Is there a gap in a weighted Fredkin chain?

Each site of an infinite chain has the states |u⟩, |d⟩, and H = Σhᵢ, where hᵢ acts on 3 consecutive sites as P₁ + P₂, with orthogonal projectors on
P₁: |udu⟩ − |uud⟩
P₂: |dud⟩ − 3|udd⟩
Bound Δ, the infimum of the positive spectrum over all finite defects and domain walls between zero-energy states.

Lower bounds on the levels εₘ are rounded down.

The moves conserve the count N(d). Up to period 3, the repeating patterns on which no term acts are u and d.

On 4 sites, h₁+h₂ splits the strings on which it acts into connected classes:
uuud uudu uduu: [[1,−1,0], [−1,2,−1], [0,−1,1]]/2, eigenvalues 0, 1/2, 3/2
uudd udud: [[7,−4], [−4,3]]/5, characteristic polynomial 5x² − 10x + 1, eigenvalues (5 − 2√5)/5, (5 + 2√5)/5
uddu duud dudu: [[9,0,−3], [0,5,−5], [−3,−5,6]]/10, characteristic polynomial x(20x² − 40x + 19), eigenvalues 0, (10 − √5)/10, (10 + √5)/10
uddd dudd ddud: [[9,−3,0], [−3,10,−3], [0,−3,1]]/10, eigenvalues 0, 7/10, 13/10

On 5 sites, h₁+h₂+h₃ has these lowest classes:
uuuud uuudu uuduu uduuu: [[1,−1,0,0], [−1,2,−1,0], [0,−1,2,−1], [0,0,−1,1]]/2, characteristic polynomial x(x − 1)(2x² − 4x + 1), eigenvalues 0, (2 − √2)/2, 1, (2 + √2)/2
uuudd uudud uuddu uduud ududu: [[14,−8,0,0,0], [−8,11,0,−5,0], [0,0,14,0,−8], [0,−5,0,10,−5], [0,0,−8,−5,11]]/10, characteristic polynomial (10x² − 25x + 9)(10x³ − 35x² + 29x − 2), eigenvalues 0.0757, (25 − √265)/20, 1.17, (25 + √265)/20, …
uuddd ududd uddud duudd dudud: [[14,−8,0,0,0], [−8,15,−3,0,0], [0,−3,10,0,−3], [0,0,0,14,−8], [0,0,−3,−8,7]]/10, characteristic polynomial 2500x⁵ − 15000x⁴ + 31775x³ − 28100x² + 9391x − 674, eigenvalues 0.0970, 0.570, 1.09, 1.95, …
udduu duuud duudu duduu: [[9,0,0,−3], [0,5,−5,0], [0,−5,10,−5], [−3,0,−5,6]]/10, characteristic polynomial x(x − 1)(10x² − 20x + 7), eigenvalues 0, (10 − √30)/10, 1, (10 + √30)/10
udddd duddd ddudd dddud: [[9,−3,0,0], [−3,10,−3,0], [0,−3,10,−3], [0,0,−3,1]]/10, characteristic polynomial x(x − 1)(50x² − 100x + 41), eigenvalues 0, (10 − 3√2)/10, 1, (10 + 3√2)/10

Lower bounds. Let εₘ be the least nonzero level of m consecutive terms with open ends. Terms more than 2 apart commute, so their products are ≥ 0, and ‖h‖ ≤ 1. Squaring the block and adding its translates, as Knabe did, then gives Δ ≥ (mεₘ − 2²)/(m − 2), which no length below makes positive. A semidefinite program also looks for a γ for which H² − γH splits into positive m-term pieces and positive distant products, so Δ ≥ γ.
m | largest matrix | εₘ ≥ | in the class of | unknowns in the program | γ | seconds
3 | 5 | 0.0757 | uuudd | 12 | fails (≈ −0.067) | 0.01
4 | 9 | 0.0578 | uuuudd | 54 | none | 0.02
5 | 14 | 0.0459 | uuuuudd | 200 | none | 0.03
6 | 28 | 0.0375 | uuuuuudd | – | not run | 0.01
7 | 48 | 0.0313 | uuuuuuudd | – | not run | 0.02
8 | 90 | 0.0266 | uuuuuuuudd | – | not run | 0.04
9 | 165 | 0.0229 | uuuuuuuuudd | – | not run | 0.1

Upper bounds. H maps a finite defect in such patterns only to other shapes and positions of it, and any positive level among these is at least Δ (z is the Bloch phase per step, tried at ±1). A search of hundreds of defects for low levels gave these examples:
- …ddd u ddd… only hops, in steps of 1. On it 10H = 10 − 3z − 3z⁻¹. At z = 1 this is 2/5.
- …uuu d uuu… only hops, in steps of 1. On it 2H = 2 − z − z⁻¹. Its rank is 0 at z = 1 but 1 at z = −1. So a band rises continuously from zero, as about 0.50 times the squared change in wave number.

Hence Δ = 0, and no block of any length could give a positive bound.